Moment hierarchy for the mixed-spin (1, 1/2) Heisenberg model on a modulated body-centred cubic lattice, J = (0.4, 1, 0.5)

Spins 1 (A sites) and 1/2 (B sites) sit on an infinite body-centred cubic lattice with a periodic pattern of couplings. Its 3D cell has two sites (A, B), and A(1,0,0) is A shifted by (1,0,0) cells. Each cell's eight bonds form three symmetry classes:
class 1, J₁ = 0.4: A–A(1,0,0), A–A(0,1,0) (making sheets)
class 2, J₂ = 1: A–B, A–B(0,0,−1), A–B(1,1,0), A–B(1,1,−1) (making sheets)
class 3, J₃ = 0.5: B–B(1,0,0), B–B(0,1,0) (making sheets)
H = Σ J Sᵢ·Sⱼ counts each bond once, with ħ = 1. Bound the ground-state energy per site, e.

Bounds and proved ranges are rounded outwards (lower ends down, upper ends up). Gaps and percentages come from the printed numbers.

Let c₁, c₂, c₃ be the means of ⟨S·S⟩ over each class. Then e = 0.4 c₁ + 2c₂ + 0.5 c₃. Squares give a first bound. Their four-spin terms cancel by S×S = iS, and an unbonded pair is given its extreme S·S.
Let S be A's spin, and L₁ the sum over A(1,0,0), A(−1,0,0), A(0,1,0), A(0,−1,0) and L₂ the sum over B, B(0,0,−1), B(1,1,0), B(1,1,−1). For U = −5.8 S − 0.7 L₁ − L₂ + iS×(0.7 L₁ + L₂) and V = 5.8 + S·(0.7 L₁ + L₂),
  0 ≤ U†·U + V² = 100.92 + 22.89 S·L₁ + 31.8 S·L₂ + 1.47 L₁² + 4.2 L₁·L₂ + 3L₂².
On average S·L₁ = 4c₁, S·L₂ = 4c₂, L₁² ≤ 20, L₁·L₂ ≤ 8 and L₂² ≤ 6, so 91.56 c₁ + 127.2 c₂ ≥ −181.92.
Let S be B's spin, and L₂ the sum over A, A(0,0,1), A(−1,−1,0), A(−1,−1,1) and L₃ the sum over B(1,0,0), B(−1,0,0), B(0,1,0), B(0,−1,0). For U = −5.6 S − 0.5 L₂ − 0.2 L₃ + iS×(L₂ + 0.3 L₃) and V = 2.8 + S·(L₂ + 0.3 L₃),
  0 ≤ U†·U + V² = 31.36 + 20.4 S·L₂ + 7.07 S·L₃ + L₂² + 0.65 L₂·L₃ + 0.1075 L₃².
On average S·L₂ = 4c₂, S·L₃ = 4c₃, L₂² ≤ 20, L₂·L₃ ≤ 8 and L₃² ≤ 6, so 81.6 c₂ + 28.28 c₃ ≥ −57.205.
Multiplying by 0.004369 and 0.0177 and adding gives e ≥ −1.80734 + R, with the remainder R = −0.00003 c₁ − 0.00006 c₂ − 0.00056 c₃ (rounded away from zero). Since c₁ ≤ 1, c₂ ≤ 1/2 and c₃ ≤ 1/4, R ≥ −0.0002. So e ≥ −1.8076.

Any state bounds e from above. These repeat a unit along the given cell vectors, perhaps with commuting or disjoint gates on top, so that interval arithmetic can evaluate them on the infinite lattice.
optimized unit | repeated by | e ≤
four unentangled spins | (1,1,0) (1,−1,0) (0,0,1) | −1.525 + 10⁻⁶
four spins with 16 commuting gates exp(−iθSᶻSᶻ), one a bond, in local axes | (1,1,0) (1,−1,0) (0,0,1) | −1.6778
two 12-site clusters | (2,0,1) (2,0,−1) (1,3,0) | −1.6132
two 12-site clusters joined by eight 3-site gates | (2,0,1) (2,0,−1) (1,3,0) | −1.6607

The matrix ⟨P†Q⟩ over any list of operators is positive semidefinite in every state. A ground state averaged over symmetries keeps its energy, so entries can be equated under translations and 8 point operations, and many vanish or coincide by spin symmetries and time reversal. Optimizing over the remaining entries, or moments, is a semidefinite program, whose dual certificate is verified in interval arithmetic. Lists are centred on A and B, with 1 included, and reach is the sum of an operator's sites' distances from the centre, in bonds. For example, with A, A(1,0,0), B as sites 0 to 2, the matrix's real part, summed over components, includes
P \ Q | S₀ | S₁ | S₂ | iS₀×S₁ | iS₀×S₂
S₀ | 2 | c₁ | c₂ | −c₁ | −c₂
S₁ | c₁ | 2 | ⟨S₁·S₂⟩ | c₁ | 0
S₂ | c₂ | ⟨S₁·S₂⟩ | 3/4 | 0 | c₂
iS₀×S₁ | −c₁ | c₁ | 0 | 4 − c₁ − ⟨(S₀·S₁)²⟩ | 2⟨S₁·S₂⟩ − Re⟨(S₀·S₁)(S₀·S₂)⟩
iS₀×S₂ | −c₂ | 0 | c₂ | 2⟨S₁·S₂⟩ − Re⟨(S₀·S₁)(S₀·S₂)⟩ | 1 − (1/2)c₂

rung | operators added (how many at each centre) | moments | e ≥ | relative gap to −1.6778 | uncertified c₁, c₂, c₃ | seconds
1 | Sᵢ to reach 1 (9+9) | 15 | −3.6245 | 116% | −2.000, −1.225, −0.750 | <0.1
2 | Sᵢ to reach 2 (35+35) | 61 | −3.6245 | 116% | −2.000, −1.225, −0.750 | <0.1
3 | Sᵢ·Sⱼ on bonds to reach 1 (8+8) | 70 | −2.4866 | 48% | −1.985, −0.768, −0.312 | <0.1
4 | Sᵢ×Sⱼ on bonds to reach 1 (8+8) | 70 | −1.8216 | 8.6% | −1.118, −0.622, −0.262 | <0.1
5 | rank-2 SᵢSⱼ on bonds to reach 1 (8+8) | 70 | −1.8216 | 8.6% | −1.118, −0.622, −0.262 | <0.1
6 | products of spins two steps apart to reach 2 (162+162) | 799 | −1.7506 | 4.3% | −1.077, −0.599, −0.243 | 0.7
7 | three-spin products to reach 2 (112+112) | 907 | −1.7475 | 4.2% | −1.075, −0.598, −0.243 | 2
8 | Sᵢ to reach 3 (91+91); Sᵢ·Sⱼ on bonds to reach 3 (64+64); Sᵢ×Sⱼ on bonds to reach 3 (64+64); rank-2 SᵢSⱼ on bonds to reach 3 (64+64) | 3188 | −1.7242 | 2.8% | −1.059, −0.590, −0.243 | 13
Rank 2 is the symmetric traceless part of the tensor product, and pairs two steps apart get all three products. Three-spin products live on connected triples, as Sᵢ(Sⱼ·Sₖ) and Sᵢ·(Sⱼ×Sₖ). The levels of an eight-arm star require 4c₂ + 4c₃ ≥ −3.5, but rungs 1, 2, 3, 4 and 5 have −7.900, −7.900, −4.320, −3.536 and −3.536. Rung 6 has −3.368.

Starting from rung 7's −1.7475, each group of operators is either dropped or extended by one shell, and the extensions' gains were used to choose rung 8:
operators | e ≥ if dropped | next reach (how many) | moments | e ≥ if extended
Sᵢ | −1.7774 | 3 (91+91) | 2298 | −1.7289
Sᵢ·Sⱼ on bonds | −1.7491 | 3 (64+64) | 1505 | −1.7473
Sᵢ×Sⱼ on bonds | −1.7515 | 3 (64+64) | 2043 | −1.7312
rank-2 SᵢSⱼ on bonds | −1.7475 | 3 (64+64) | 2549 | −1.7475
products of spins two steps apart | −1.7982 | not run | – | –
three-spin products | −1.7506 | not run | – | –
Dropping products of spins two steps apart costs most, 0.0507 or 73% of that rung's gap. Of the extensions that were run, that of Sᵢ gains most, 0.0186 or 27% of that rung's gap. Adding Sᵢ·Sⱼ on bonds gained 1.1379 at first, but only 0.0016 of that is lost by dropping them now.

Rung 8 raises the −1.8076 worked out above to −1.7242, with a separate certificate that isn't printed. So −1.7242 ≤ e ≤ −1.6778, which is 0.1528 to 0.1992 below the unentangled state's −1.525. Quantum Monte Carlo on 1200 sites at temperature 1/20 gives an uncertified −1.6994 ± 0.0004, 53% of the way from the lower bound to the upper. Minimizing and maximizing a mean under rung 7 and e ≤ −1.6778 bounds it too.
symmetry-averaged mean | rung 8, uncertified | best trial state | proved range
c₁ | −1.059 | −1.027 | −1.166 to −0.875
c₂ | −0.590 | −0.573 | −0.619 to −0.529
c₃ | −0.243 | −0.242 | −0.313 to −0.128
S·S on A–B(1,0,0) (2 steps) | 0.463 | not run | ≥ 0.338
S·S on A–A(1,1,0) (2 steps) | 0.956 | not run | ≥ 0.663
S·S on A–A(1,0,1) (3 steps) | −0.943 | not run | −1.172 to −0.485
S·S on A–B(2,0,0) (3 steps) | −0.448 | not run | not run
S·S on A–A(1,−1,1) (4 steps) | 0.942 | not run | not run

At other values of J₁, rung 7 and a state with commuting gates, its repeating unit and angles chosen afresh for each row, give these bounds, beside the rung's uncertified means:
J₁ | e ≥ | e ≤ | relative gap | c₁ | c₂ | c₃ | S·S on A–B(1,0,0)
−0.2 | −1.3383 | −1.2591 | 6.3% | 0.76 | −0.61 | 0.08 | −0.27
0 | −1.3311 | −1.2856 | 3.5% | −0.98 | −0.61 | −0.22 | 0.44
0.2 | −1.5351 | −1.4761 | 4.0% | −1.05 | −0.60 | −0.23 | 0.46
0.6 | −1.9646 | −1.8860 | 4.2% | −1.09 | −0.59 | −0.25 | 0.47
0.8 | −2.1850 | −2.0982 | 4.1% | −1.11 | −0.58 | −0.26 | 0.48
1.2 | −2.6332 | −2.5301 | 4.1% | −1.13 | −0.57 | −0.27 | 0.48